How much do the electrons of the einsteinium atom repel?

The einsteinium atom has 99 electrons and a fixed nucleus, with H = Σᵢ(−½∇ᵢ² − 99/rᵢ) + W (continuum, nonrelativistic, atomic units), where W sums 1/rᵢⱼ over 4851 pairs. Bound ⟨W⟩ and ⟨Σ1/rᵢ⟩ in an exact ground state, of energy E.

Bounds are rounded outwards (lower ones down, upper ones up). The gap and percentages come from the printed numbers.

The Hartree–Fock determinant [Rn] 5f¹² 7s ⁴H gives E ≤ −30545. So for any number t, a lower bound L on H + tW gives, in the ground state, t⟨W⟩ ≥ L − E ≥ L + 30545. Smearing the 99 electrons to Gaussians of width s lowers their repulsion, and their difference from a screening charge (charges q shaped like exp(−r²/a²)) has a positive Coulomb energy. Dropping that square gives Onsager's inequality W ≥ Σᵢu(rᵢ) − D, with u(r) = maxₛ[Σq erf(r/√(a² + s²))/r − 1/(√(2π)s)] and D = ΣΣqq′/√(π(a² + a′²)). That leaves independent electrons, whose lowest levels we add up. At t = 0, (q, a) = (3.9, 0.022), (15.1, 0.079), (38.8, 0.24), (39.2, 0.81) gives D ≤ 11886.82 (the unrounded sum of self-energies near 276, 1151, 2502, 757 and cross terms near 810, 708, 213, 2616, 821, 2031). At a few radii, with one term for each Gaussian and the smeared electron's self-energy last, adding the terms as rounded:

r | best s | u(r) | screened charge 99 − ru
0.01 | 0.011 | 170 + 213 + 182 + 55 − 36 = 584 | 93.2
0.03 | 0.016 | 115 + 202 + 181 + 55 − 25 = 528 | 83.2
0.1 | 0.034 | 39.0 + 135.9 + 170.9 + 54.3 − 11.7 = 388.4 | 60.2
0.3 | 0.081 | 13.0 + 50.3 + 117.2 + 52.0 − 4.9 = 227.6 | 30.7
1 | 0.28 | 3.90 + 15.10 + 38.80 + 35.32 − 1.42 = 91.70 | 7.3
3 | 1.2 | 1.30 + 5.03 + 12.93 + 13.02 − 0.33 = 31.95 | 3.2
10 | 4.2 | 0.390 + 1.509 + 3.877 + 3.916 − 0.095 = 9.597 | 3.0

Lower bounds on the filled levels of −½∇² − 99/r + u are 1s² −4332.65, 2s² −767.86, 2p⁶ −746.74, 3s² −199.72, 3p⁶ −188.76, 3d¹⁰ −167.80, 4s² −52.69, 4p⁶ −47.40, 4d¹⁰ −37.35, 4f¹⁴ −23.27, 5s² −11.65, 5p⁶ −9.45, 5d¹⁰ −5.50, 6s² −1.73, 6p⁶ −1.22, 5f¹³ −0.80, so E ≥ −19136.70 − 11886.82 ≥ −31024. That gap, 479 or 1.6% of the upper bound's size, gets divided by t, so t can't be small, while a large t distorts the atom.

The ground state's kinetic energy is |E| (virial theorem), so rescaling it gives the sharper 2|E| − t⟨W⟩ ≤ 2√(|E||L|). As |E| − √(|E||L|) grows with |E| here, 30545 may stand for |E|. The table shows both versions.

t | L | ⟨W⟩, plain | ⟨W⟩, rescaled
−1 | −46849 | ≤ 16304 | ≤ 14568
−0.7 | −41221 | ≤ 15252 | ≤ 14111
−0.5 | −37862 | ≤ 14634 | ≤ 13850
−0.3 | −34836 | ≤ 14304 | ≤ 13834
−0.2 | −33471 | ≤ 14630 | ≤ 14296
−0.15 | −32825 | ≤ 15200 | ≤ 14927
−0.07 | −31837 | ≤ 18458 | ≤ 18266
0.07 | −30272 | ≥ 3900 | ≥ 3908
0.15 | −29491 | ≥ 7026 | ≥ 7088
0.2 | −29035 | ≥ 7550 | ≥ 7645
0.3 | −28189 | ≥ 7853 | ≥ 8010
0.5 | −26744 | ≥ 7602 | ≥ 7854
0.7 | −25564 | ≥ 7115 | ≥ 7432

At t = −0.3, with u and D multiplied by 0.7, (q, a) = (2.7, 0.018), (11.3, 0.06), (31.9, 0.17), (52.7, 0.45) gives 0.7D ≤ 10510.66 (the unrounded sum of self-energies near 113, 594, 1672, 1724 and cross terms near 385, 398, 250, 1579, 1036, 2760) and, per electron, the lower bounds 1s² −4457.77, 2s² −864.15, 2p⁶ −848.38, 3s² −268.38, 3p⁶ −259.73, 3d¹⁰ −243.14, 4s² −100.74, 4p⁶ −96.10, 4d¹⁰ −87.21, 4f¹⁴ −74.64, 5s² −45.28, 5p⁶ −42.97, 5d¹⁰ −38.59, 5f¹⁴ −32.60, 5g⁷ −25.50, so H + tW ≥ −24324.98 − 10510.66 ≥ −34836. Hence ⟨W⟩ ≤ 2(30545 − √(30545 × 34836))/(−0.3) ≤ 13834.

At t = 0.3, with u and D multiplied by 1.3, (q, a) = (4.2, 0.023), (16.6, 0.087), (36.5, 0.29), (19.9, 0.97) gives 1.3D ≤ 11156.08 (the unrounded sum of self-energies near 398, 1643, 2383, 212 and cross terms near 1136, 773, 126, 2936, 498, 1052) and, per electron, the lower bounds 1s² −4245.05, 2s² −708.04, 2p⁶ −682.03, 3s² −164.96, 3p⁶ −152.24, 3d¹⁰ −127.93, 4s² −33.98, 4p⁶ −28.48, 4d¹⁰ −18.27, 4f¹⁴ −4.65, 5s² −4.38, 5p⁶ −2.62, 31 at the edge of the continuum −0.01, so H + tW ≥ −17032.45 − 11156.08 ≥ −28189. Hence ⟨W⟩ ≥ 2(30545 − √(30545 × 28189))/0.3 ≥ 8010.

So 8010 ≤ ⟨W⟩ ≤ 13834, around the determinant's 11444. The width is 51% of that value and 12 times the energy gap, and rescaling removed 9.7% of the plain interval. The virial theorem also gives 99⟨Σ1/rᵢ⟩ = ⟨W⟩ + 2|E|, so ⟨Σ1/rᵢ⟩ is between (8010 + 61090)/99 ≥ 697 and (13834 + 62048)/99 ≤ 767. The determinant has 2 × 98.4 + 2 × 23.4 + 6 × 23.5 + 2 × 9.3 + 6 × 9.3 + 10 × 9.2 + 2 × 4.3 + 6 × 4.2 + 10 × 4.1 + 14 × 3.8 + 2 × 2.0 + 6 × 1.9 + 10 × 1.7 + 12 × 1.2 + 2 × 0.8 + 6 × 0.7 + 1 × 0.2 ≈ 732, subshell by subshell. The ratio of repulsion to nuclear attraction, ⟨W⟩/(⟨W⟩ + 2|E|), lies between 0.114 and 0.185, where Thomas–Fermi theory has 1/7.